Density-matrix bounds for H₂CCHBHNH₂ as it twists about C1–C2, (6e, 6o)

The model geometry is planar Cs, with these bond lengths in Å: C1–C2 1.33; B–C2 1.56; B–N 1.38; C1–H1 1.08; C1–H2 1.08; C2–H3 1.09; B–H4 1.17; N–H5 1.01; N–H6 1.01. Angles: B–C2–C1 125°, N–B–C2 119°, H3–C2–C1 117°, H1–C1–C2 123°, H2–C1–C2 121°, H4–B–C2 122°, H5–N–B 123°, H6–N–B 124°. Dihedrals: N–B–C2–C1 180°, B–C2–C1–H1 180°, H5–N–B–C2 0°. From there the two halves turn rigidly about C1–C2, until the dihedral H1–C1–C2–B is θ = 180°, 160°, 140°, 125°, 110°, 100° and 90°. At each point H is the Coulomb Hamiltonian of 6 electrons in the 6 natural orbitals of a singlet CASSCF/6-31G solution, with 12 inner orbitals kept full. This finite model is defined by its integrals in double precision, and its lower bounds say nothing about the continuum.

Orbitals at 180° (main atomic weights):
1: σ(C1–C2); C2 2p 39%, C1 2p 37%
2: π(B–N); N 2p 74%, B 2p 18%
3: π(C1–C2); C1 2p 49%, C2 2p 48%
4: π*(C1–C2); C1 2p 51%, C2 2p 45%
5: π*(B–C2, B–N); B 2p 45%, N 2p 12%, non-valence 27%
6: σ*(C1–C2); C2 2p 27%, C1 2p 24%, C1 2s 22%

E(θ) is H's lowest singlet eigenvalue, in millihartree (mEh) from −158.330 hartree. The correlation energy will mean its depth below the restricted Hartree–Fock solution of H that is reached from Φ, the closed-shell determinant of these orbitals with most weight in that state. How do the lower bounds hold up along this path, and do MP2 or coupled cluster fall below them?

Energy bounds are rounded outwards (lower ones down, upper ones up), and MP2, CCSD and CCSD(T) energies towards E. The bounds' gaps, and the percentages that follow, come from the printed numbers.

⟨H⟩ is linear in the one- and two-electron density matrices (the moments), so its minimum under conditions that every state obeys is a lower bound, here certified in interval arithmetic. The minimizing moments are called the optimum. With annihilators a, occupations n = a†a and their total N, ⟨B†B⟩ ≥ 0 for any linear combination B of monomials aa (D), a†a† (Q) or a†a (G). For aaa (T1) or a†aa (T2), the three-electron terms cancel in ⟨B†B + BB†⟩ ≥ 0. The moments are spin-invariant, and obey the sum rules ⟨X(N − 6)⟩ = ⟨XS_z⟩ = 0 for X = 1 or a†a.

Full CI gives the trial state Ψ, which is numerically exact, so the gaps below are the lower bounds' own slack.
θ | natural occupations | weight of Φ | correlation energy | E ≤
180° | 1.98 1.98 1.92 0.08 0.02 0.02 | 0.94 | 69.8 | −70.029
160° | 1.98 1.98 1.92 0.08 0.02 0.02 | 0.94 | 70.4 | −61.942
140° | 1.98 1.98 1.90 0.10 0.02 0.02 | 0.93 | 72.3 | −37.960
125° | 1.98 1.98 1.88 0.12 0.02 0.02 | 0.92 | 75.0 | −10.523
110° | 1.98 1.98 1.80 0.20 0.02 0.02 | 0.88 | 80.8 | 22.932
100° | 1.99 1.98 1.60 0.41 0.02 0.01 | 0.78 | 91.4 | 45.015
90° | 1.99 1.98 1.01 0.99 0.02 0.01 | 0.49 | 128 | 56.133

Lower bounds, with each gap as a share of the correlation energy:
θ | DQ | DQG | DQG+T1 | DQG+T1+T2
180° | −177.8 (154%) | −71.857 (2.6%) | −70.526 (0.71%) | −70.046 (0.024%)
160° | −169.4 (153%) | −63.824 (2.7%) | −62.443 (0.71%) | −61.960 (0.026%)
140° | −143.7 (146%) | −40.03 (2.9%) | −38.461 (0.69%) | −37.979 (0.026%)
125° | −113.4 (137%) | −12.88 (3.1%) | −11.018 (0.66%) | −10.543 (0.027%)
110° | −74.0 (120%) | 20.08 (3.5%) | 22.466 (0.58%) | 22.909 (0.028%)
100° | −43.1 (96%) | 42.05 (3.2%) | 44.604 (0.45%) | 44.996 (0.021%)
90° | −23.9 (63%) | 53.13 (2.3%) | 55.893 (0.19%) | 56.125 (0.0063%)
mean seconds | 0.1 | 0.2 | 0.3 | 2.0

Next is the DQG optimum, uncertified. An eigenvalue is the least value of a condition's mean square over B with coefficients of norm 1 (– if above −10⁻⁵).
θ | DQG gap | largest difference from Ψ's occupations | T1 eigenvalue | T2 eigenvalue | gap closed by T1
180° | 1.828 | 0.0060 | −0.0020 | −0.0035 | 73%
160° | 1.882 | 0.0063 | −0.0021 | −0.0036 | 73%
140° | 2.07 | 0.0074 | −0.0025 | −0.0041 | 76%
125° | 2.357 | 0.0089 | −0.0030 | −0.0045 | 79%
110° | 2.852 | 0.0091 | −0.0028 | −0.0045 | 84%
100° | 2.965 | 0.0023 | −0.0025 | −0.0039 | 86%
90° | 3.003 | 0.0019 | −0.0041 | −0.0063 | 92%

At 180°, Ψ has the leading weights |222000⟩ 0.944, |220200⟩ 0.033, |121101⟩ 0.0085 (digits are occupations of that point's natural orbitals, in order). The DQG optimum violates T2, for example on orbitals 1 [σ(C1–C2)], 3 [π(C1–C2)] and 4 [π*(C1–C2)]. Take B₁ = a†₁↓a₄↓a₃↑ and B₂ = a†₁↑a₄↑a₃↑ (braces are anticommutators).
rounded mean of | Ψ | DQG
{B₁†, B₁} = (1−n₁↓)n₃↑n₄↓ + n₁↓(1−n₃↑)(1−n₄↓) = n₁↓ − n₁↓n₃↑ − n₁↓n₄↓ + n₃↑n₄↓ | 0.0027 | 0.0010
{B₂†, B₂} = (1−n₁↑)n₃↑n₄↑ + n₁↑(1−n₃↑)(1−n₄↑) | 0.0016 | 0.0010
{B₁†, B₂} = −[n₃↑ + (1−n₃↑)]a†₁↑a†₄↓a₄↑a₁↓ = −a†₁↑a†₄↓a₄↑a₁↓ | −0.0014 | −0.0017
In the last column the cross term's size exceeds the Cauchy–Schwarz limit √(0.0010×0.0010) = 0.0010. For B = B₁ + B₂, ⟨B†B + BB†⟩ = 0.0010 + 0.0010 − 2×0.0017 = −0.0014, against 0.0015 in Ψ. Alone, this 2×2 block gives E ≥ −71.819, closing 2.1% of the gap.

That optimum also violates T1, for example on orbitals 3 [π(C1–C2)], 4 [π*(C1–C2)] and 6 [σ*(C1–C2)]. Take B₁ = a₆↑a₄↑a₃↓ and B₂ = a₆↓a₄↑a₃↑.
rounded mean of | Ψ | DQG
{B₁†, B₁} = n₃↓n₄↑n₆↑ + (1−n₃↓)(1−n₄↑)(1−n₆↑) = 1 − n₃↓ − n₄↑ − n₆↑ + n₃↓n₄↑ + n₃↓n₆↑ + n₄↑n₆↑ | 0.0025 | 0.0011
{B₂†, B₂} = n₃↑n₄↑n₆↓ + (1−n₃↑)(1−n₄↑)(1−n₆↓) | 0.0013 | 0.0010
{B₁†, B₂} = [n₄↑ + (1−n₄↑)]a†₃↓a†₆↑a₆↓a₃↑ = a†₃↓a†₆↑a₆↓a₃↑ | 0.0014 | 0.0016
In the last column the cross term's size exceeds the Cauchy–Schwarz limit √(0.0011×0.0010) = 0.0010. For B = B₁ − B₂, ⟨B†B + BB†⟩ = 0.0011 + 0.0010 − 2×0.0016 = −0.0011, against 0.0010 in Ψ. Alone, this 2×2 block gives E ≥ −71.841, closing 0.9% of the gap.

At 90°, where the DQG gap is largest in mEh, Ψ has the leading weights |222000⟩ 0.495, |220200⟩ 0.485, |202020⟩ 0.0042. The DQG optimum violates T2, for example on orbitals 2 [π(B–N)] and 3, 4 [nonbonding]. Take B₁ = a†₂↓a₃↑a₂↑ and B₂ = a†₂↓a₄↑a₂↑.
rounded mean of | Ψ | DQG
{B₁†, B₁} = n₂↑(1−n₂↓)n₃↑ + (1−n₂↑)n₂↓(1−n₃↑) = n₂↓ − n₂↑n₂↓ + n₂↑n₃↑ − n₂↓n₃↑ | 0.0002 | 0.0003
{B₂†, B₂} = n₂↑(1−n₂↓)n₄↑ + (1−n₂↑)n₂↓(1−n₄↑) | 0.0002 | −0.0002
{B₁†, B₂} = [n₂↑(1−n₂↓) − (1−n₂↑)n₂↓]a†₃↑a₄↑ = (n₂↑ − n₂↓)a†₃↑a₄↑ | −0.0001 | −0.0017
The last column's −0.0002 for B₂ is already impossible, and the cross term makes it worse. For B = B₁ + B₂, ⟨B†B + BB†⟩ = 0.0003 − 0.0002 − 2×0.0017 = −0.0033, against 0.0002 in Ψ. Alone, this 2×2 block gives E ≥ 53.16, closing 1.0% of the gap.

That optimum also violates T1, for example on orbitals 2 [π(B–N)], 3, 4 [nonbonding] and 5 [π*(B–C2, B–N)]. Take B₁ = a₅↑a₄↑a₂↓ and B₂ = a₅↑a₃↑a₂↓.
rounded mean of | Ψ | DQG
{B₁†, B₁} = n₂↓n₄↑n₅↑ + (1−n₂↓)(1−n₄↑)(1−n₅↑) = 1 − n₂↓ − n₄↑ − n₅↑ + n₂↓n₄↑ + n₂↓n₅↑ + n₄↑n₅↑ | 0.0002 | 0.0005
{B₂†, B₂} = n₂↓n₃↑n₅↑ + (1−n₂↓)(1−n₃↑)(1−n₅↑) | 0.0002 | 0.0001
{B₁†, B₂} = [n₂↓n₅↑ − (1−n₂↓)(1−n₅↑)]a†₄↑a₃↑ = −(1 − n₂↓ − n₅↑)a†₄↑a₃↑ | 0.0001 | 0.0015
In the last column the cross term's size exceeds the Cauchy–Schwarz limit √(0.0005×0.0001) = 0.0002. For B = B₁ − B₂, ⟨B†B + BB†⟩ = 0.0005 + 0.0001 − 2×0.0015 = −0.0024, against 0.0002 in Ψ. Alone, this 2×2 block gains next to nothing.

MP2, CCSD (iterated from the CISD amplitudes) and CCSD(T) are floating-point values for the same H, on the restricted Hartree–Fock solution that Φ relaxes to. A value below a lower bound is marked with the first rung that shows it. Unmarked values lie above E.
θ | HOMO–LUMO gap (hartree) | MP2 | CCSD | CCSD(T)
180° | 0.61 | −51.5 | −69.81 | −69.852
160° | 0.60 | −43.0 | −61.72 | −61.761
140° | 0.56 | −17.4 | −37.71 | −37.764
125° | 0.52 | 12.8 | −10.22 | −10.31
110° | 0.44 | 53.0 | 23.35 | 23.17
100° | 0.37 | 88.5 | 45.61 | 45.158
90° | 0.30 | 138.1 | 56.60 | 53.9 < DQG+T1
CCSD(T) is below this H's exact energy at 90°, by at least 56.125 − 53.9 = 2.225 mEh (1.7% of the correlation energy).

One point's lower bound and another's upper bound enclose E(90°) − E(180°), which the trial energies put at 126.162.
conditions | at least | at most | width over that
DQG | 53.13 − (−70.029) = 123.159 | 56.133 − (−71.857) = 127.99 | 3.8%
DQG+T1 | 55.893 − (−70.029) = 125.922 | 56.133 − (−70.526) = 126.659 | 0.58%
DQG+T1+T2 | 56.125 − (−70.029) = 126.154 | 56.133 − (−70.046) = 126.179 | 0.020%
DQG proves that 180° is the lowest of these points in this orbital space, whereas DQ cannot rule out 160°, 140°, 125° or 110°.